Choosing operators to bound an observable: one B=C bond of the molecule NC(O)=BO with its C–B bond stretched to 1.65 Å

The molecule CH₄BNO₂ (SMILES NC(O)=BO, with its heavy atoms numbered from the left), with its C–B bond stretched from 1.42 to 1.65 Å. We keep 4 electrons in 4 localized RHF/6-31G orbitals, and freeze the other 34. Filled in the mean field: 1 = σ(C–B), 2 = π(C–B). Empty: 3 = π*(C–B), 4 = σ*(C–B).

Let a_p and b_p remove an up and a down electron from orbital p, and E_pq = a_p†a_q + b_p†b_q. Then H = Σ h_pq E_pq + ½ Σ (pq|rs) (E_pq E_rs − δ_qr E_ps) is defined by these rounded integrals, with h_pq = h_qp and (pq|rs) = (qp|rs) = (rs|pq). Any others are set to zero. That can drop small repulsion integrals, apart from their mean field, which we add to h. With that and the rounding, this H is only a model of the active space. Energies are in millihartree.
h11 = −2160, h22 = −1565, h33 = −1287, h44 = −1310, h12 = 14, h13 = −36, h14 = −114, h23 = −114, h24 = 32, h34 = −41
(11|11) = 620, (11|22) = 451, (11|33) = 432, (11|44) = 583, (22|22) = 418, (22|33) = 405, (22|44) = 443, (33|33) = 418, (33|44) = 444, (44|44) = 588
(12|12) = 65, (13|13) = 27, (14|14) = 132, (23|23) = 125, (24|24) = 26, (34|34) = 41
(11|12) = −10, (11|13) = 17, (11|14) = 45, (11|23) = 38, (11|24) = −18, (11|34) = 10, (22|12) = −4, (22|13) = −7, (22|14) = 36, (22|23) = 42, (22|24) = −15, (22|34) = 14, (33|12) = 4, (33|13) = −2, (33|14) = 21, (33|23) = 20, (33|24) = −7, (33|34) = 11, (44|12) = −8, (44|13) = 20, (44|14) = 48, (44|23) = 39, (44|24) = −10, (44|34) = 11
(12|13) = 3, (12|14) = −19, (12|23) = −32, (12|24) = 3, (12|34) = 37, (13|14) = 3, (13|23) = 6, (13|24) = 23, (13|34) = 2, (14|23) = 94, (14|24) = −2, (14|34) = 25, (23|24) = 3, (23|34) = 15

E₀ is the lowest energy of this finite-basis H for 4 electrons with total spin 0. ⟨H⟩ is linear in the moments γ_pq = ⟨E_pq⟩ and Γ(pq|rs) = ⟨E_pq E_rs⟩ − δ_qr γ_ps, the spin-free one- and two-electron reduced density matrices (RDMs). As H is real, we can take the state to be real, with γ_pq = γ_qp and Γ(pq|rs) = Γ(rs|pq) = Γ(qp|sr). Minimizing ⟨H⟩ over all values of the moments that meet a chosen set of necessary conditions is a semidefinite program, and gives a lower bound (the variational 2-RDM method, or bootstrap).

Our operators are the excitations E_pq, the triplet excitations M_pq = √6 b_p†a_q, the singlet pairs S_pq = b_q a_p + b_p a_q, the triplet pairs T_pq = √6 a_q a_p, the hole pairs S† and T†, and c_p = √2 a_p and c†. The square roots only clear fractions. Averaging a state over all directions of its spin leaves γ and Γ unchanged, so we always do so, for trial states too. Then γ and Γ determine the averages of our operators' products. Normal ordering gives
⟨E_pq†E_rs⟩ = δ_pr γ_qs + Γ(qp|rs)
⟨M_pq†M_rs⟩ = 3δ_pr γ_qs − Γ(qp|rs) − 2Γ(qs|rp)
⟨S_pq†S_rs⟩ = Γ(pr|qs) + Γ(ps|qr)
For holes, add 2δ_pq w_rs + 2δ_rs w_pq − δ_ps w_rq − δ_rq w_ps to each Γ(pq|rs), where w = δ − γ.

The N-representability conditions that we impose are:
- Sum rules, two for the number of electrons and one for the total spin: Σ γ_pp = 4, Σ_r Γ(pq|rr) = 3γ_pq and Σ_r Γ(pr|rq) = 0.
- Box bounds: 0 ≤ γ_pp ≤ 2, 0 ≤ Γ(pp|qq) ≤ 4, and any other γ is within ±1 and Γ within ±2.
- ⟨A†A⟩ ≥ 0 for each single operator A above.
- The square O†O has ⟨O†O⟩ ≥ 0 for every real combination O of the operators in a chosen basis, so that their moment matrix ⟨A†B⟩ is positive semidefinite. It has a block for each type of operator, and the constant 1 counts as type E. Complete blocks give the P (S, T), Q (S†, T†) and G (E, M) conditions.

This H is small enough to diagonalize, so we do that first. To make a trial state, we take the main kets of the exact lowest state, and optimize and round their amplitudes. This trial state, which we don't normalize, gives an upper bound. In its kets, pq creates the singlet pair a_p†b_q† + a_q†b_p†, and pp creates a_p†b_p†.
ψ = 100|11 22⟩ − 19|11 33⟩ − 7|22 44⟩ + 3|12 34⟩ − 3|14 23⟩ + 2|11 24⟩ − 2|11 44⟩ + 2|13 22⟩ + 2|33 44⟩ − |22 33⟩
Its energy is U ≈ −4789.753, and its correlation energy, counted from its first ket, is 52. The orbitals hold 1.98, 1.92, 0.08 and 0.02 electrons. By the gap we mean U minus the lower bound, and by a gain or loss a rise or fall of the lower bound. We also solve with complete blocks beforehand, and use that bound and E₀ to judge our progress and decide when to stop.

We want to bound X = γ33 in the lowest state with this number and spin. It is the number of electrons in orbital 3, and is 0.080 in ψ. That lowest state has ⟨H⟩ ≤ U, so we add that to the conditions, and find the least and the greatest X that they allow. We start from an empty basis, and add 15 operators by a greedy search for the energy's bound. That gives this basis:
Block E: all but the constant and E11

We first find the interval that complete blocks allow, so that we can stop if ours gets nearly as narrow. At each step we look for single operators or groups of up to three that would rule out the solution at either end, and shortlist them by cheap estimates that use ψ. We try each candidate by solving for both ends again, and keep the one that narrows the interval most per operator. Those that we show or work through are picked afterwards: the winner, the best for each end and for the energy, and a sample that favours the better ones. We give each with the lowest eigenvalue that its block would have at each end's solution, and with what it would gain for the energy's own lower bound. The ends are rounded outwards, and their rises and falls follow from the rounded ends. Choices are made before rounding, and ties or very near ties are broken arbitrarily. Gains, losses and computed bounds follow from the rounded gaps, so a very small gain or loss shows as zero. Moments, matrix entries, weights and other diagnostics are each rounded from unrounded values, so they can disagree in the last digits, or show as zero when small. Numbers are computed in floating point unless they are called proved. Proved bounds are also rounded outwards, and the proof rounds U up. By the minimizer we mean the optimal moments, taken near their analytic centre if they aren't unique.

Step 1. Now 0.005 ≤ X ≤ 0.424, and the gap is 38.0. We try 9 candidates, and show 6.
The solution with the greatest X has Γ(13|31) = −0.36 (−0.08 in ψ; coefficient 27 in ⟨H⟩, counting every term with this moment), Γ(22|22) = 1.17 (1.91 in ψ), Γ(13|22) = 0.27 (0.08 in ψ; coefficient −14 in ⟨H⟩), γ13 = 0.045, γ22 = 1.58, γ33 = 0.424, Γ(13|33) = 0.09, Γ(22|33) = 0.41 and Γ(33|33) = 0. For O = E13 − 0.6 E22 − 0.5 E33 + 1,
⟨O†O⟩ = [γ33 + Γ(13|31)] + 0.36[γ22 + Γ(22|22)] + 0.25[γ33 + Γ(33|33)] + 1 − 1.2Γ(13|22) − Γ(13|33) + 2γ13 + 0.6Γ(22|33) − 1.2γ22 − γ33 = 2.16 (diagonal) − 2.40 (cross terms) = −0.24, against 0.027 in ψ.
add | eigenvalue at the least X | at the greatest | rise of the least X | fall of the greatest | gain for the energy
1 | −0.064 | −0.14 | 0.001 | 0.050 | 2.1
M12, M22 | −0.28 | 0.0005 | 0.000 | 0.000 | 0.1
M14, M41 | −0.10 | −0.12 | 0.004 | 0.004 | 4.0
S11, S44 | −0.067 | −0.13 | 0.003 | 0.030 | 5.7
S22, S33 | −0.012 | −1.5 | 0.001 | 0.060 | 10.1
S22†, S33† | −0.012 | −1.6 | 0.001 | 0.060 | 10.5
We keep the constant.

Step 2. Now 0.006 ≤ X ≤ 0.374, and the gap is 35.9. We try 14 candidates, and show 8.
The solution with the greatest X has Γ(23|23) = −1.20 (−0.36 in ψ; coefficient 125 in ⟨H⟩) and Γ(22|33) = 0.38 (0.01 in ψ). For A = M23 and B = M32,
⟨A†A⟩ = 3γ33 − 2Γ(22|33) − Γ(23|32) = 0
⟨A†B⟩ = −3Γ(23|23) = 3.61, ⟨B†B⟩ = 3γ22 − 2Γ(22|33) − Γ(23|32) = 3.77
So O = A − 0.6B has ⟨O†O⟩ = −3.0, against 1.0 in ψ.
add | at the least | at the greatest | rise | fall | energy
M13, M24, M31 | −0.024 | −0.12 | 0.000 | 0.008 | 2.1
M14, M23, M41 | −0.12 | −0.27 | 0.009 | 0.055 | 14.3
M14, M41 | −0.10 | −0.20 | 0.003 | 0.048 | 8.4
M23, M32 | −0.020 | −2.2 | 0.001 | 0.059 | 10.6
S11, S22, S44 | −0.080 | −0.17 | 0.003 | 0.043 | 7.1
S22, S33 | −0.013 | −1.5 | 0.001 | 0.059 | 10.4
S12†, S34† | −0.017 | −0.063 | 0.000 | 0.006 | 2.7
S22†, S33† | −0.013 | −1.5 | 0.000 | 0.059 | 10.3
We keep M23 and M32.

Step 3. Now 0.007 ≤ X ≤ 0.315, and the gap is 25.29. We try 19 candidates, and show 10.
The solution with the greatest X has Γ(23|23) = −0.71 (−0.36 in ψ; coefficient 125 in ⟨H⟩) and Γ(13|24) = −0.14 (0.00 in ψ; coefficient 46 in ⟨H⟩). For A = M14, B = M23, C = M32 and D = M41,
⟨A†A⟩ = 3γ44 − 2Γ(11|44) − Γ(14|41) = 0
⟨A†B⟩ = −2Γ(12|34) − Γ(14|32) = −0.05, ⟨B†B⟩ = 3γ33 − 2Γ(22|33) − Γ(23|32) = 0.90
⟨A†C⟩ = −2Γ(13|24) − Γ(14|23) = 0.49, ⟨B†C⟩ = −3Γ(23|23) = 2.13, ⟨C†C⟩ = 3γ22 − 2Γ(22|33) − Γ(23|32) = 5.02
⟨A†D⟩ = −3Γ(14|14) = 1.04, ⟨B†D⟩ = −2Γ(13|24) − Γ(14|23) = 0.49, ⟨C†D⟩ = −2Γ(12|34) − Γ(14|32) = −0.05, ⟨D†D⟩ = 3γ11 − 2Γ(11|44) − Γ(14|41) = 5.74
So O = A + 0.7B − 0.4C − 0.2D has ⟨O†O⟩ = −0.74, against 0.40 in ψ.
add | at the least | at the greatest | rise | fall | energy
M13 | −0.00067 | −0.0076 | 0.000 | 0.000 | 0.02
M14 | −0.043 | −0.25 | 0.005 | 0.028 | 8.95
M14, M41 | −0.16 | −0.44 | 0.021 | 0.096 | 17.12
M21 | −0.00086 | −0.0045 | 0.000 | 0.000 | 0.04
M22 | −0.000019 | −0.044 | 0.000 | 0.001 | 0.06
M31 | −0.00013 | −0.00086 | 0.000 | 0.000 | 0.02
M33 | −0.000005 | −0.041 | 0.000 | 0.001 | 0.06
S11, S22, S44 | −0.083 | −0.15 | 0.004 | 0.043 | 6.08
S11†, S33†, S44† | −0.076 | −0.15 | 0.005 | 0.046 | 6.81
S11†, S44† | −0.066 | −0.12 | 0.004 | 0.040 | 6.02
We keep M14 and M41.

Step 4. Now 0.028 ≤ X ≤ 0.219, and the gap is 8.17. We try 18 candidates, and show 6.
The solution with the greatest X has Γ(23|23) = −0.59 (−0.36 in ψ; coefficient 125 in ⟨H⟩), Γ(13|13) = −0.22 (−0.02 in ψ; coefficient 27 in ⟨H⟩), Γ(22|22) = 1.77 (1.91 in ψ), γ11 = 1.966, γ22 = 1.79, γ33 = 0.22, Γ(11|11) = 1.94, Γ(12|12) = −0.042 and Γ(33|33) = 0.19. For O = S11† + 0.9 S22† + 0.4 S33†,
⟨O†O⟩ = [4 − 4γ11 + 2Γ(11|11)] + 0.81[4 − 4γ22 + 2Γ(22|22)] + 0.16[4 − 4γ33 + 2Γ(33|33)] + 3.6Γ(12|12) + 1.6Γ(13|13) + 1.44Γ(23|23) = 0.02 + 0.31 + 0.56 − 0.15 − 0.35 − 0.85 = −0.46, against 0.21 in ψ.
add | at the least | at the greatest | rise | fall | energy
M12 | −0.000079 | −0.017 | 0.000 | 0.001 | 0.01
M13, M24, M31 | −0.071 | −0.14 | 0.002 | 0.011 | 0.88
M43 | −0.000070 | −0.0024 | 0.000 | 0.000 | 0.04
S22, S33, S44 | −0.077 | −0.18 | 0.002 | 0.017 | 1.52
S11†, S22†, S33† | −0.069 | −0.23 | 0.002 | 0.025 | 2.03
S11†, S33†, S44† | −0.032 | −0.065 | 0.003 | 0.011 | 1.26
We keep S11†, S22† and S33†.

Step 5. Now 0.030 ≤ X ≤ 0.194, and the gap is 6.14. We try 25 candidates, and show 9.
The solution with the greatest X has Γ(23|23) = −0.55 (−0.36 in ψ; coefficient 125 in ⟨H⟩) and Γ(22|22) = 1.80 (1.91 in ψ). For A = S11†, B = S22†, C = S33† and D = S44†,
⟨A†A⟩ = 4 − 4γ11 + 2Γ(11|11) = 0.046
⟨A†B⟩ = 2Γ(12|12) = 0.013, ⟨B†B⟩ = 4 − 4γ22 + 2Γ(22|22) = 0.38
⟨A†C⟩ = 2Γ(13|13) = −0.17, ⟨B†C⟩ = 2Γ(23|23) = −1.10, ⟨C†C⟩ = 4 − 4γ33 + 2Γ(33|33) = 3.61
⟨A†D⟩ = 2Γ(14|14) = −0.38, ⟨B†D⟩ = 2Γ(24|24) = −0.32, ⟨C†D⟩ = 2Γ(34|34) = −0.03, ⟨D†D⟩ = 4 − 4γ44 + 2Γ(44|44) = 3.92
So O = A + 0.9B + 0.3C + 0.2D has ⟨O†O⟩ = −0.11, against 0.10 in ψ.
add | at the least | at the greatest | rise | fall | energy
M11 | −0.00086 | −0.000028 | 0.001 | 0.000 | 0.00
M12 | −0.00032 | −0.0013 | 0.001 | 0.000 | 0.00
M31 | −0.00026 | −0.00013 | 0.001 | 0.000 | 0.01
M33 | −0.000040 | −0.032 | 0.000 | 0.001 | 0.05
M44 | −0.0010 | −0.000012 | 0.001 | 0.000 | 0.00
S12†, S23† | −0.034 | −0.065 | 0.001 | 0.008 | 0.28
S14† | −0.00016 | −0.0013 | 0.000 | 0.000 | 0.01
S24† | −0.0017 | −0.0017 | 0.001 | 0.000 | 0.03
S44† | −0.053 | −0.062 | 0.006 | 0.015 | 1.57
We keep S44†, which puts a singlet pair into σ*(C–B).

Step 6. Now 0.0361 ≤ X ≤ 0.1782, and the gap is 4.57. We try 24 candidates, and show 6.
The solution with the greatest X has Γ(11|22) = 3.60 (3.81 in ψ) and γ33 = 0.18 (0.08 in ψ). For A = S12† and B = S23†,
⟨A†A⟩ = 2 − γ11 − γ22 + Γ(11|22) + Γ(12|21) = 0
⟨A†B⟩ = −γ13 + Γ(12|23) + Γ(13|22) = 0.048, ⟨B†B⟩ = 2 − γ22 − γ33 + Γ(22|33) + Γ(23|32) = 0.00
So O = A − B has ⟨O†O⟩ = −0.10, against 0.026 in ψ.
add | at the least | at the greatest | rise | fall | energy
M13, M22 | −0.037 | −0.077 | 0.0007 | 0.0056 | 0.20
M24 | −0.027 | −0.0081 | 0.0002 | 0.0002 | 0.01
M33 | −0.000002 | −0.030 | 0.0000 | 0.0011 | 0.05
S12, S34 | −0.014 | −0.016 | 0.0012 | 0.0029 | 0.32
S12†, S23† | −0.040 | −0.061 | 0.0007 | 0.0079 | 0.33
T14†, T23† | −0.015 | −0.0043 | 0.0038 | 0.0005 | 0.19
We keep S12† and S23†.

Step 7. Now 0.0368 ≤ X ≤ 0.1703, and the gap is 4.24. We try 22 candidates, and show 6.
The solution with the greatest X has Γ(33|33) = 0.170 (0.07 in ψ), γ22 = 1.83, γ33 = 0.170, γ44 = 0.027, Γ(22|44) = 0.050, Γ(23|34) = −0.019, Γ(24|24) = −0.10, Γ(24|33) = −0.014 and Γ(24|42) = −0.019. For O = M24 − 0.8 M33 − 0.05 M42,
⟨O†O⟩ = [3γ44 − 2Γ(22|44) − Γ(24|42)] + 0.64[3γ33 − 3Γ(33|33)] + 0.0025[3γ22 − 2Γ(22|44) − Γ(24|42)] + 1.52[2Γ(23|34) + Γ(24|33)] + 0.3Γ(24|24) = 0.000 + 0.000 + 0.014 − 0.079 − 0.030 = −0.095, against 0.039 in ψ.
add | at the least | at the greatest | rise | fall | energy
M13, M24 | −0.033 | −0.012 | 0.0012 | 0.0006 | 0.09
M24, M33, M42 | −0.017 | −0.063 | 0.0007 | 0.0047 | 0.25
M31 | −0.00026 | −0.00016 | 0.0001 | 0.0001 | 0.01
M43 | −0.0010 | −0.0023 | 0.0003 | 0.0011 | 0.08
S14† | −0.011 | −0.0043 | 0.0019 | 0.0007 | 0.16
S34† | −0.013 | −0.018 | 0.0012 | 0.0024 | 0.23
We keep S34†, which puts a singlet pair into π*(C–B) and σ*(C–B).

Step 8. Now 0.0380 ≤ X ≤ 0.1679, and the gap is 4.01. We try 23 candidates, and show 7.
The solution with the greatest X has Γ(33|33) = 0.168 (0.07 in ψ), γ33 = 0.168, γ44 = 0.027, Γ(22|44) = 0.038, Γ(23|34) = −0.019, Γ(24|33) = −0.015 and Γ(24|42) = −0.02. For O = M33 − 0.8 M24,
⟨O†O⟩ = [3γ33 − 3Γ(33|33)] + 0.64[3γ44 − 2Γ(22|44) − Γ(24|42)] + 1.6[2Γ(23|34) + Γ(24|33)] = 0.000 + 0.016 − 0.085 = −0.069, against 0.038 in ψ.
add | at the least | at the greatest | rise | fall | energy
M21 | −0.00054 | −0.00049 | 0.0001 | 0.0003 | 0.02
M24, M33 | −0.0020 | −0.048 | 0.0001 | 0.0034 | 0.11
M31 | −0.00017 | −0.000070 | 0.0000 | 0.0001 | 0.01
M34 | −0.00022 | −0.0071 | 0.0000 | 0.0015 | 0.03
S13† | −0.0020 | −0.0058 | 0.0001 | 0.0005 | 0.01
S14† | −0.010 | −0.0036 | 0.0016 | 0.0007 | 0.12
T14, T23 | −0.014 | −0.0041 | 0.0037 | 0.0005 | 0.20
We keep S14†, which puts a singlet pair into σ(C–B) and σ*(C–B).

Step 9. Now 0.0396 ≤ X ≤ 0.1672, and the gap is 3.89. We try 21 candidates, and show 10.
The solution with the least X has Γ(34|43) = −0.005 (0.004 in ψ; coefficient 41 in ⟨H⟩) and Γ(14|23) = −0.189 (−0.174 in ψ; coefficient 188 in ⟨H⟩). For A = S34 and B = S12,
⟨A†A⟩ = Γ(33|44) + Γ(34|43) = 0.0082
⟨A†B⟩ = Γ(13|24) + Γ(14|23) = −0.162, ⟨B†B⟩ = Γ(11|22) + Γ(12|21) = 1.95
So O = A + 0.1B has ⟨O†O⟩ = −0.0047, against 0.00043 in ψ.
add | at the least | at the greatest | rise | fall | energy
M11, M24, M33 | −0.0042 | −0.052 | 0.0001 | 0.0049 | 0.21
M13 | −0.00021 | −0.000007 | 0.0000 | 0.0000 | 0.00
M22 | −0.000057 | −0.00058 | 0.0000 | 0.0001 | 0.01
M24, M33 | −0.0031 | −0.048 | 0.0001 | 0.0035 | 0.14
M34 | −0.000008 | −0.0074 | 0.0000 | 0.0015 | 0.04
S11, S22, S44 | 0.0016 | −0.010 | 0.0000 | 0.0012 | 0.02
S12, S23, S34 | −0.0068 | −0.029 | 0.0002 | 0.0024 | 0.14
S12, S34 | −0.0051 | −0.0030 | 0.0001 | 0.0002 | 0.03
T14, T23 | −0.0085 | −0.0020 | 0.0023 | 0.0002 | 0.12
T14†, T23† | −0.0085 | −0.0020 | 0.0023 | 0.0002 | 0.12
We keep M24 and M33.

Step 10. Now 0.0397 ≤ X ≤ 0.1637, and the gap is 3.75. We try 19 candidates, and show 8.
The solution with the greatest X has Γ(33|33) = 0.16 (0.07 in ψ) and Γ(13|31) = −0.16 (−0.08 in ψ; coefficient 27 in ⟨H⟩). For A = M33, B = M11 and C = M24,
⟨A†A⟩ = 3γ33 − 3Γ(33|33) = 0.011
⟨A†B⟩ = −Γ(11|33) − 2Γ(13|31) = 0.015, ⟨B†B⟩ = 3γ11 − 3Γ(11|11) = 0.027
⟨A†C⟩ = −2Γ(23|34) − Γ(24|33) = 0.014, ⟨B†C⟩ = −Γ(11|24) − 2Γ(12|41) = −0.014, ⟨C†C⟩ = 3γ44 − 2Γ(22|44) − Γ(24|42) = 0.032
So O = A − 0.7B − 0.6C has ⟨O†O⟩ = −0.014, against 0.033 in ψ.
add | at the least | at the greatest | rise | fall | energy
M11 | −0.00048 | −0.010 | 0.0000 | 0.0014 | 0.07
M13 | −0.0063 | −0.00016 | 0.0000 | 0.0000 | 0.02
M31 | −0.0046 | −0.00058 | 0.0000 | 0.0001 | 0.03
M42 | −0.0013 | −0.0029 | 0.0000 | 0.0004 | 0.03
M43 | −0.00056 | −0.0016 | 0.0001 | 0.0006 | 0.03
S13† | −0.0028 | −0.0064 | 0.0000 | 0.0006 | 0.01
S24† | −0.0012 | −0.00033 | 0.0001 | 0.0001 | 0.02
T14†, T23† | −0.0086 | −0.0014 | 0.0023 | 0.0001 | 0.11
We keep M11, which flips the spin in σ(C–B).

We have added 16 operators. We stop here to keep the program small. A greedy search for the energy's bound, in which we allow larger groups, would have added the same ones.
basis | least X | greatest X | energy's gap
chosen for X | 0.039 | 0.163 | 3.68
complete | 0.049 | 0.146 | 2.242

For a proof, we bound H + fX from below with our basis, where 1/|f| is about the multiplier of the energy condition at each end. The certificates, rounded to rational numbers and verified in exact arithmetic, prove that in every state with this number and spin:
⟨H⟩ + 190X ≥ −4782.21, so ⟨H⟩ ≤ −4789.75 gives X ≥ 0.039.
⟨H⟩ − 88X ≥ −4804.03, so ⟨H⟩ ≤ −4789.75 gives X ≤ 0.163.
So we have proved 0.039 ≤ X ≤ 0.163 in the lowest state of this H with this number and spin. The exact state from our earlier diagonalization has X ≈ 0.086.